At which order in the interaction does each density-matrix bound fail? Singlet m-benzyne (C₆H₄), (8e, 8o)

The model geometry, chosen for the singlet, is planar C2v, with these bond lengths in Å: C1–C2, C2–C3 1.35; C1–C6, C3–C4 1.36; C4–C5, C5–C6 1.39; C2–H1 1.07; C4–H2, C6–H4 1.08; C5–H3 1.08. Angles: C3–C4–C5 114°, C6–C5–C4 112°, H2–C4–C5 124°. H is the Coulomb Hamiltonian of 8 electrons in the 8 active orbitals of a ¹A₁ CASSCF/cc-pVDZ solution, with 16 inner orbitals (10 a₁, 6 b₂) kept full. The orbitals listed are the canonical Hartree–Fock orbitals of this H. This finite model is defined by its integrals in double precision, and its lower bounds say nothing about the continuum.

Orbitals (C2v labels; main atomic weights):
1 (b₁): π(C–C); C1/C3 2p 40%, C4/C6 2p 28%, C2 2p 19%
2 (b₁): π(C–C); C5 2p 33%, C2 2p 32%, C4/C6 2p 23%
3 (a₂): π(C3–C4, C1–C6); C4/C6 2p 59%, C1/C3 2p 40%
4 (a₁): nonbonding; C1/C3 2p 84%, C1/C3 2s 10%
5 (b₁): π*(C–C); C5 2p 39%, C2 2p 30%, C1/C3 2p 16%
6 (b₂): nonbonding; C1/C3 2p 88%
7 (a₂): π*(C3–C4, C1–C6); C1/C3 2p 59%, C4/C6 2p 40%
8 (b₁): π*(C–C); C4/C6 2p 34%, C1/C3 2p 32%, C2 2p 19%

The determinant Φ with occupations |22220000⟩ lies at −229.3721 hartree. E is H's lowest singlet eigenvalue, in millihartree (mEh) from there, and −E will be called the correlation energy. Now let F be Φ's Fock operator and H(λ) = F + λ(H − F), with integrals again in double precision. E(λ) is its lowest singlet eigenvalue minus ⟨Φ|H(λ)|Φ⟩. How do the lower bounds on E(λ)/λ² depend on λ?

Energy bounds are rounded outwards (lower ones down, upper ones up). The gaps and percentages that follow come from the printed numbers.

⟨H⟩ is linear in the one- and two-electron density matrices (the moments), so its minimum under conditions that every state obeys is a lower bound, here certified in interval arithmetic. The minimizing moments are called the optimum. With annihilators a, occupations n = a†a and their total N, ⟨B†B⟩ ≥ 0 for any linear combination B of monomials aa (D), a†a† (Q) or a†a (G). For aaa (T1) or a†aa (T2), the three-electron terms cancel in ⟨B†B + BB†⟩ ≥ 0. The moments are spin-invariant, and obey the sum rules ⟨X(N − 8)⟩ = ⟨XS_z⟩ = 0 for X = 1 or a†a.

The orbital energies are −540, −369, −333, −331, 160, 195, 220, 431 mEh. As λ → 0, E/λ² tends to the MP2 energy. In it, moving electrons i,j → a,b gives −c(x² + y² − xy)/Δ, with the repulsion integrals x = (i,a|j,b) and y = (i,b|j,a), the rise Δ in orbital energies, and c = 1, 2 or 4 orderings of the indices. The largest terms are:
4,4 → 6,6: (4,6|4,6) = 162, so −162²/1052 = −24.9
3,4 → 5,6: (3,5|4,6) = 57 and (3,6|4,5) = 4, so −4×(57² + 4² − 57×4)/1019 = −11.9
2,4 → 6,7: (2,6|4,7) = 3 and (2,7|4,6) = 54, so −4×(3² + 54² − 3×54)/1115 = −9.9
2,3 → 5,7: (2,5|3,7) = −17 and (2,7|3,5) = 39, so −4×(17² + 39² + 17×39)/1082 = −9.1
1,4 → 6,7: (1,6|4,7) = −6 and (1,7|4,6) = −48, so −4×(6² + 48² − 6×48)/1286 = −6.4
2,2 → 5,5: (2,5|2,5) = 81, so −81²/1058 = −6.2
3,3 → 7,7: (3,7|3,7) = 79, so −79²/1106 = −5.6
From unrounded integrals, all terms add up to −95.51 (uncertified).

Bounds on E/λ², from above by the numerically exact full-CI state Ψ, with each gap as a share of that correlation energy. Pauli caps each spin orbital at one electron, and – was not solved. At λ = 2, the lowest state is no longer one that resembles Φ.
λ | weight of Φ | upper | D+Pauli | DQ | DG | DQG | DQG+T1 | DQG+T1+T2
1/32 | 0.99992 | −96.08 | −42028 (43643%) | −465 (384%) | −114.28 (19%) | −110.68 (15%) | −99.26 (3.3%) | –
1/16 | 0.99966 | −96.66 | −21420 (22060%) | −465 (381%) | −115.08 (19%) | −111.41 (15%) | −99.89 (3.3%) | –
1/8 | 0.9986 | −97.8884 | −11121 (11261%) | −467 (377%) | −116.77 (19%) | −112.97 (15%) | −101.23 (3.4%) | −97.8954 (0.0072%)
1/4 | 0.9942 | −100.5719 | −5976 (5842%) | −473 (370%) | −120.51 (20%) | −116.40 (16%) | −104.26 (3.7%) | −100.6126 (0.040%)
1/2 | 0.9736 | −107.120 | −3393 (3067%) | −498 (365%) | −129.6 (21%) | −124.83 (17%) | −111.98 (4.5%) | −107.377 (0.24%)
1 | 0.845 | −128.726 | −2075 (1512%) | −1225 (852%) | −157.6 (22%) | −152.6 (19%) | −138.49 (7.6%) | −130.579 (1.4%)
2 | 0.000 | −272.957 | −1391 (410%) | −1258 (361%) | −280.22 (2.7%) | −279.29 (2.3%) | −273.939 (0.36%) | −273.474 (0.19%)
−1/2 | 0.9818 | −88.3138 | −5336 (5942%) | −504 (471%) | −104.74 (19%) | −101.99 (15%) | −91.99 (4.2%) | −88.4290 (0.13%)
−1 | 0.933 | −83.785 | −3255 (3785%) | −1233 (1372%) | −101.45 (21%) | −99.11 (18%) | −89.96 (7.4%) | −84.599 (0.97%)
seconds at λ = 1 | – | – | 0.05 | 0.07 | 0.09 | 0.1 | 0.3 | 1.8

If a gap in E goes as λᵖ, then doubling λ multiplies the gap in E/λ² by 2ᵖ⁻².
conditions | λ | p
D+Pauli | 1/32 to 1/16 | 2 + log₂(21323.34/41931.92) = 1.0
DQ | 1/32 to 1/16 | 2 + log₂(368.34/368.92) = 2.0
DG | 1/32 to 1/16 | 2 + log₂(18.42/18.20) = 2.0
DQG | 1/32 to 1/16 | 2 + log₂(14.75/14.60) = 2.0
DQG+T1 | 1/32 to 1/16 | 2 + log₂(3.23/3.18) = 2.0
DQG+T1+T2 | 1/8 to 1/4 | 2 + log₂(0.0407/0.0070) = 4.5
To judge by these couplings: D+Pauli fails already at first order; DQ, DG, DQG and DQG+T1 get the second-order (MP2) term wrong; DQG+T1+T2 has an error that falls much faster than λ².

An eigenvalue is the least value of a condition's mean square over B with coefficients of norm 1. These are uncertified, like the moments below (– if above −10⁻⁵).
λ | 1/8 | 1/4 | 1/2 | 1 | 2 | −1/2 | −1
G at the DQ optimum | −0.033 | −0.13 | −0.47 | −3.0 | −3.0 | −0.45 | −3.0
T1 at the DQG optimum | −0.00021 | −0.00089 | −0.0040 | −0.019 | −0.19 | −0.0019 | −0.0067
T2 at the DQG optimum | −0.00034 | −0.0015 | −0.0068 | −0.032 | −0.26 | −0.0030 | −0.0099

At λ = 1/4, the DQ optimum violates G, for example on orbitals 2 [π(C–C)] and 3 [π(C3–C4, C1–C6)]. Take B₁ = a†₃↓a₂↓ and B₂ = a†₂↑a₃↑.
rounded mean of | Ψ | DQ
B₁†B₁ = n₂↓(1−n₃↓) = n₂↓ − n₂↓n₃↓ | 0.001 | −0.001
B₂†B₂ = (1−n₂↑)n₃↑ = n₃↑ − n₂↑n₃↑ | 0.001 | −0.001
B₁†B₂ = a†₂↓a₃↓a†₂↑a₃↑ = a†₂↑a†₂↓a₃↓a₃↑ | 0.000 | 0.010
The last column's −0.001 for B₁ is already impossible, and the cross term makes it worse. For B = B₁ − B₂, ⟨B†B⟩ = −0.001 − 0.001 − 2×0.010 = −0.022, against 0.002 in Ψ.

At λ = 1/4, the DQG optimum violates T1, for example on orbitals 3 [π(C3–C4, C1–C6)], 5 [π*(C–C)] and 6 [nonbonding]. Take B₁ = a₆↑a₅↑a₃↓ and B₂ = a₆↓a₅↑a₃↑ (braces are anticommutators).
rounded mean of | Ψ | DQG
{B₁†, B₁} = n₃↓n₅↑n₆↑ + (1−n₃↓)(1−n₅↑)(1−n₆↑) = 1 − n₃↓ − n₅↑ − n₆↑ + n₃↓n₅↑ + n₃↓n₆↑ + n₅↑n₆↑ | 0.00119 | 0.00026
{B₂†, B₂} = n₃↑n₅↑n₆↓ + (1−n₃↑)(1−n₅↑)(1−n₆↓) | 0.00062 | −0.00001
{B₁†, B₂} = [n₅↑ + (1−n₅↑)]a†₃↓a†₆↑a₆↓a₃↑ = a†₃↓a†₆↑a₆↓a₃↑ | 0.00004 | 0.00037
The last column's −0.00001 for B₂ is already impossible, and the cross term makes it worse. For B = B₁ − B₂, ⟨B†B + BB†⟩ = 0.00026 − 0.00001 − 2×0.00037 = −0.00049, against 0.00173 in Ψ.

At λ = 1/4, the DQG optimum violates T2, for example on orbitals 4, 6 [nonbonding] and 7 [π*(C3–C4, C1–C6)]. Take B₁ = a†₆↓a₇↑a₄↑ and B₂ = a†₇↓a₆↑a₄↑.
rounded mean of | Ψ | DQG
{B₁†, B₁} = n₄↑(1−n₆↓)n₇↑ + (1−n₄↑)n₆↓(1−n₇↑) = n₆↓ − n₄↑n₆↓ + n₄↑n₇↑ − n₆↓n₇↑ | 0.00270 | 0.00210
{B₂†, B₂} = n₄↑n₆↑(1−n₇↓) + (1−n₄↑)(1−n₆↑)n₇↓ | 0.00002 | −0.00005
{B₁†, B₂} = −[n₄↑ + (1−n₄↑)]a†₇↑a†₇↓a₆↓a₆↑ = −a†₇↑a†₇↓a₆↓a₆↑ | −0.00019 | −0.00061
The last column's −0.00005 for B₂ is already impossible, and the cross term makes it worse. For B = B₁ + 3B₂, ⟨B†B + BB†⟩ = 0.00210 − 9×0.00005 − 6×0.00061 = −0.00201, against 0.00174 in Ψ.

At λ = 2, the DQ optimum violates G, for example on orbitals 3 [π(C3–C4, C1–C6)] and 6 [nonbonding]. For B = a†₆↑a₃↓, B†B = n₃↓(1−n₆↑) = n₃↓ − n₃↓n₆↑ has the mean 0.198 in Ψ, but −0.981 in that optimum.

At λ = −1, the DG optimum violates Q, for example on orbitals 4, 6 [nonbonding]. Take B₁ = a†₆↑a†₆↓ and B₂ = a†₄↑a†₄↓.
rounded mean of | Ψ | DG
B₁†B₁ = (1−n₆↑)(1−n₆↓) = 1 − n₆↑ − n₆↓ + n₆↑n₆↓ | 0.9582 | 0.9512
B₂†B₂ = (1−n₄↑)(1−n₄↓) = 1 − n₄↑ − n₄↓ + n₄↑n₄↓ | 0.0143 | 0.0141
B₁†B₂ = a₆↓a₆↑a†₄↑a†₄↓ = a†₄↑a†₄↓a₆↓a₆↑ | 0.1161 | 0.1242
In the last column the cross term's size exceeds the Cauchy–Schwarz limit √(0.9512×0.0141) = 0.1158. For B = B₁ − 7B₂, ⟨B†B⟩ = 0.9512 + 49×0.0141 − 14×0.1242 = −0.0967, against 0.0335 in Ψ.

The DQ gap is 38 times the DG gap with repulsion (λ = 1), and 65 times it with attraction (λ = −1).